21 + 12 unequal charges on the sphere S² with the Coulomb repulsion 1/r

33 classical particles lie on the unit sphere in ℝ³: 21 of kind A with charge q = 1 and 12 of kind B with charge q = 6. A pair at chord distance r has the energy qq′ times 1/r. Enclose the lowest total energy E₀.

Bounds are rounded outwards (lower ones down, upper ones up). Unless stated otherwise, gaps come from the printed bounds.

With t = x·y = 1 − r²/2, two unit charges have f(t) = 1/(2 − 2t)^(1/2). The zonal polynomials of S² are P₁ = t, P₂ = (3t² − 1)/2, P₃ = (5t³ − 3t)/2, P₄ = (35t⁴ − 30t² + 3)/8, … By the addition theorem, Σ_ij z_i z_j P_k(t_ij) ≥ 0 for any weights z.

First take z = q. Then any h = Σ c_k P_k ≤ f with c₁, c₂, … ≥ 0 gives E₀ ≥ [8649c₀ − 453h(1)]/2, as Σq = 93 and Σq² = 453. That is the Delsarte–Yudin problem for M = 2883/151 ≈ 19.093 equal particles. If their low multipoles vanished, a particle's partners would have Σ t^j = M⟨t^j⟩ − 1, with the uniform average ⟨t^j⟩, that is −1, 5.3642, −1, 2.8185, −1, 1.7275, … The best h of degree m touches f at the nodes t of their Gauss or Radau rule, with weights w, and proves 226.5 Σ w f. The table uses the unrounded t and w.
m | t (w) | f(t) | lower bound
1 | −0.055 (18.09) | 0.6883 | 2820
2 | −1 (4.48), 0.255 (13.62) | 0.5000, 0.8194 | 3034
3 | −0.608 (8.86), 0.476 (9.23) | 0.5576, 0.9764 | 3160
4 | −1 (1.93), −0.352 (8.97), 0.568 (7.19) | 0.5000, 0.6082, 1.076 | 3207.5
5 | −0.804 (4.63), −0.118 (7.66), 0.625 (5.8) | 0.5265, 0.6686, 1.155 | 3229.8
6 | −1 (0.9), −0.670 (5.02), −0.026 (6.8), 0.641 (5.37) | 0.5000, 0.5472, 0.6982, 1.180 | 3234.5

A single h touches f at the same t for all pairs, whatever their charges. Instead give pairs of the kinds a and b their own h_ab = c_ab + Σ G_k[a, b] P_k ≤ f. If the matrices G_k are positive semidefinite, each multipole term T_k = ½ Σ_ij q_i q_j G_k[a_i, a_j] P_k(t_ij) is nonnegative, and E is a constant plus Σ_pairs qq′(f − h_ab) + Σ T_k. A certificate of degree 4, checked in interval arithmetic, is
h_AA = 0.8505 + 0.6453 P₁ + 0.438 P₂ + 0.291 P₃ + 0.1476 P₄
h_AB = 0.85016 + 0.5946 P₁ + 0.3682 P₂ + 0.2015 P₃ + 0.0777 P₄
h_BB = 0.83919 + 0.5479 P₁ + 0.3096 P₂ + 0.1427 P₃ + 0.0418 P₄
The G_k pass an exact positivity test, with determinants 1.1×10⁻⁵, 3.4×10⁻⁵, 0.00092, 0.00013. The constant is qq′c_ab for each pair, less ½q² Σ_k G_k[a, a] for each particle:
E₀ ≥ 210 × 0.8505 + 1512 × 0.85016 + 2376 × 0.83919 − 10.5 × 1.5219 − 216 × 1.042 = 3216.91041.

Semidefinite programs give the best certificates. The middle columns are the dual optimum's nearest shell with at least 0.05 partners, as t (partners), and are uncertified.
degree | A around A | A around B | B around B | lower bound | seconds
1 | 0.031 (20) | −0.024 (21) | −0.083 (11) | 2821 | 0.08
2 | 0.374 (16.27) | 0.298 (15.37) | 0.215 (8.39) | 3036 | 0.1
4 | 0.731 (10.94) | 0.626 (6.94) | 0.501 (4.89) | 3217.0 | 0.2
7 | 0.879 (4.83) | 0.73 (4.89) | 0.539 (4.11) | 3260.74 | 0.3
10 | 0.904 (1.65) | 0.763 (5.61) | 0.538 (3.23) | 3266.69 | 0.5
16 | 0.902 (1.19) | 0.774 (5.46) | 0.557 (2.48) | 3268.42 | 1.0
24 | 0.903 (1.19) | 0.774 (5.46) | 0.556 (2.5) | 3268.43 | 1.5

The best of 800 numerical descents (point group C1) has its nearest pairs in these ranges (up to four in a row).
pairs | t (partners) | energy of all such pairs
A around A | 0.93 to 0.86 (1.71), 0.78 to 0.15 (7.52), 0.07 to −0.27 (3.43), −0.38 to −0.99 (7.33) | 183.679
A around B | 0.8 to 0.73 (4.83), 0.55 to 0.33 (2.17), 0.26 (0.08), 0.2 to −0.99 (13.92) | 1299.234
B around B | 0.6 to 0.49 (2.83), 0.34 to 0.15 (2.17), 0.08 (0.17), −0.16 to −0.2 (0.83) | 1786.640
So 3268.43 ≤ E₀ ≤ 3269.56. Relative to the correlation energy (the 828.4 saved over random positions), the gap is 4.2% with a single h of degree 6, and with matrices 54% at degree 1, 28% at 2, 6.3% at 4, 1.1% at 7, 0.35% at 10, 0.14% at 16 and 0.14% at 24.

From unrounded values, the last gap comes from f − h on AB pairs (15%), f − h on BB pairs (11%), T₃ (10%), T₈ (9%) and other terms, each no larger (55% in all). In the degree-24 certificate, the top eigenvectors of G₁, G₂, …, times the charges, weight a B 5.18, 4.45, 3.63, 2.74, 1.84, 0.96, 0.14, −0.57 times as much as an A, against the charge ratio 6.